Two-photon Rabi model with a Kerr term: which of two sectors lies lower

A doublet (σz = ±1, σ₊ = σ₋† = |↑⟩⟨↓|) couples to an untruncated oscillator a. In units of a's quantum,
H = a†a + 1.5σz + 0.02a†²a² + 0.6(a² + a†²)(σ₊ + σ₋).
E₁ is the lowest energy among the states that H connects to |0,↓⟩ (no quanta), and E₂ the same for |0,↑⟩. Enclose E₂ − E₁.

Bounds are rounded outwards (lower ones down, upper ones up), and pivots are rounded down. Gaps come from the printed numbers.

First sector. a²σ₊ annihilates |0,↓⟩, and a†²σ₊ and a†²σ₋ alternately generate |0,↓⟩, |2,↑⟩, |4,↓⟩, |6,↑⟩, |8,↓⟩, …. In this chain d(n) = ⟨n|H|n⟩ and β(n) = ⟨n−1|H|n⟩², counting sites from 0.
|4j,↓⟩: d(2j) = 4j − 1.5 + 0.02(4j)(4j−1) = 0.32j² + 3.92j − 1.5, β(2j) = 0.36(4j)(4j−1).
|4j+2,↑⟩: d(2j+1) = (4j+2) + 1.5 + 0.02(4j+2)(4j+1) = 0.32j² + 4.24j + 3.54, β(2j+1) = 0.36(4j+2)(4j+1).
Thus d = −1.5, 3.54, 2.74, 8.1, 7.62, 13.3, 13.14, 19.14, … and β = 0, 0.72, 4.32, 10.8, 20.16, 32.4, 47.52, 65.52, ….

Second sector. a²σ₋ annihilates |0,↑⟩, and a†²σ₋ and a†²σ₊ alternately generate |0,↑⟩, |2,↓⟩, |4,↑⟩, |6,↓⟩, |8,↑⟩, ….
|4j,↑⟩: d(2j) = 4j + 1.5 + 0.02(4j)(4j−1) = 0.32j² + 3.92j + 1.5, β(2j) = 0.36(4j)(4j−1).
|4j+2,↓⟩: d(2j+1) = (4j+2) − 1.5 + 0.02(4j+2)(4j+1) = 0.32j² + 4.24j + 0.54, β(2j+1) = 0.36(4j+2)(4j+1).
Thus d = 1.5, 0.54, 5.74, 5.1, 10.62, 10.3, 16.14, 16.14, … and β = 0, 0.72, 4.32, 10.8, 20.16, 32.4, 47.52, 65.52, ….

In the first sector, ψ = (100, −22, 15, −7, 3) has Σψ² = 10767 and Σdψ² = −15000 + 1713.36 + 616.5 + 396.9 + 68.58 = −12204.66, and the links subtract 2(2200√0.72 + 330√4.32 + 105√10.8 + 21√20.16) ≥ 5984, so ⟨H⟩ ≤ (−12204.66 − 5984)/10767 ≤ −1.689. For any weight q > 0, a link can lower the energy by at most qψ(n)² + (β/q)ψ(n−1)², by a completed square. So H ≥ diag R, with R(n) = d(n) − q(n) − β(n+1)/q(n+1) and q(0) = 0. In the second sector, q(2j) = 0.9(4j) and q(2j+1) = 0.75(4j+2) give
R(2j) = 0.32j² + 3.92j + 1.5 − 0.9(4j) − 0.48(4j+1) = 0.32j² − 1.6j + 1.02,
R(2j+1) = 0.32j² + 4.24j + 0.54 − 0.75(4j+2) − 0.4(4j+3) = 0.32j² − 0.36j − 2.16.
Beyond site 8, R(n) ≥ R(10) = 1.02 ≥ x = −1.006, so there the pivots of H − x, eliminated inwards by p(n) = d(n) − x − β(n+1)/p(n+1), are at least q(n). From q(9) = 13.5, rounding down:
p(8): 23.306 − 110.16/13.5 → 15.146
p(7): 17.146 − 86.4/15.146 → 11.441
p(6): 17.146 − 65.52/11.441 → 11.419
p(5): 11.306 − 47.52/11.419 → 7.144
p(4): 11.626 − 32.4/7.144 → 7.09
p(3): 6.106 − 20.16/7.09 → 3.262
p(2): 6.746 − 10.8/3.262 → 3.435
p(1): 1.546 − 4.32/3.435 → 0.288
p(0): 2.506 − 0.72/0.288 → 0.006
All are positive, so E₂ ≥ −1.006 > −1.689 ≥ E₁.

Conversely, for E₂, ψ = (17, −50, 30, −30, 18, −14, 8, −5, 2) has Σψ² = 5202 and Σdψ² = 433.5 + 1350 + 5166 + 4590 + 3440.88 + 2018.8 + 1032.96 + 403.5 + 89.2 = 18524.84, and the links subtract 2(850√0.72 + 1500√4.32 + 900√10.8 + 540√20.16 + 252√32.4 + 112√47.52 + 40√65.52 + 10√86.4) ≥ 23688.8, so ⟨H⟩ ≤ (18524.84 − 23688.8)/5202 ≤ −0.992. For E₁, q(2j) = 0.8(4j) and q(2j+1) = 4j+2 give
R(2j) = 0.32j² + 3.92j − 1.5 − 0.8(4j) − 0.36(4j+1) = 0.32j² − 0.72j − 1.86,
R(2j+1) = 0.32j² + 4.24j + 3.54 − (4j+2) − 0.45(4j+3) = 0.32j² − 1.56j + 0.19.
Beyond site 4, R(n) ≥ R(5) = −1.65 ≥ x = −1.697, and from q(5) = 10:
p(4): 9.317 − 32.4/10 → 6.077
p(3): 9.797 − 20.16/6.077 → 6.479
p(2): 4.437 − 10.8/6.479 → 2.77
p(1): 5.237 − 4.32/2.77 → 3.677
p(0): 0.197 − 0.72/3.677 → 0.001
Hence 0.683 ≤ E₂ − E₁ ≤ −0.992 + 1.697 = 0.705.

With more digits, and the two gaps' sum relative to the splitting of about 0.695:
last site kept | E₁ | E₂ | both gaps/splitting | decided | time
1 | [−2.26, −1.63] | [−2.20, 0.05] | 4.1 | no | 5 ms
3 | [−2.02, −1.68] | [−1.60, −0.72] | 1.8 | yes | 7 ms
6 | [−1.6956, −1.6942] | [−1.015, −0.959] | 0.083 | yes | 8 ms
9 | [−1.695351, −1.695276] | [−1.0020, −0.9980] | 0.0059 | yes | 10 ms
13 | [−1.69532227, −1.69532189] | [−1.000638, −1.000612] | 3.8e-5 | yes | 10 ms
So 0.694683 ≤ E₂ − E₁ ≤ 0.694711 from the last row, against 2.04 without the coupling. The last row's upper states have ⟨a†a⟩ ≈ 0.291 and ⟨σz⟩ ≈ −0.887, against ⟨a†a⟩ ≈ 3.92 and ⟨σz⟩ ≈ −0.382 (uncertified).

With the couplings scaled by λ:
λ | E₂ − E₁
0.25 | [1.95, 1.96]
0.5 | [1.72, 1.73]
0.75 | [1.35, 1.36]
1 | [0.694, 0.695]
1.25 | [−0.000197, −0.000196]
1.5 | [0.0000000241, 0.0000000260]
2 | [−0.0000000008, 0.0000000008]
Both levels are continuous in λ, so they cross between λ = 1 and 1.25, and again between 1.25 and 1.5.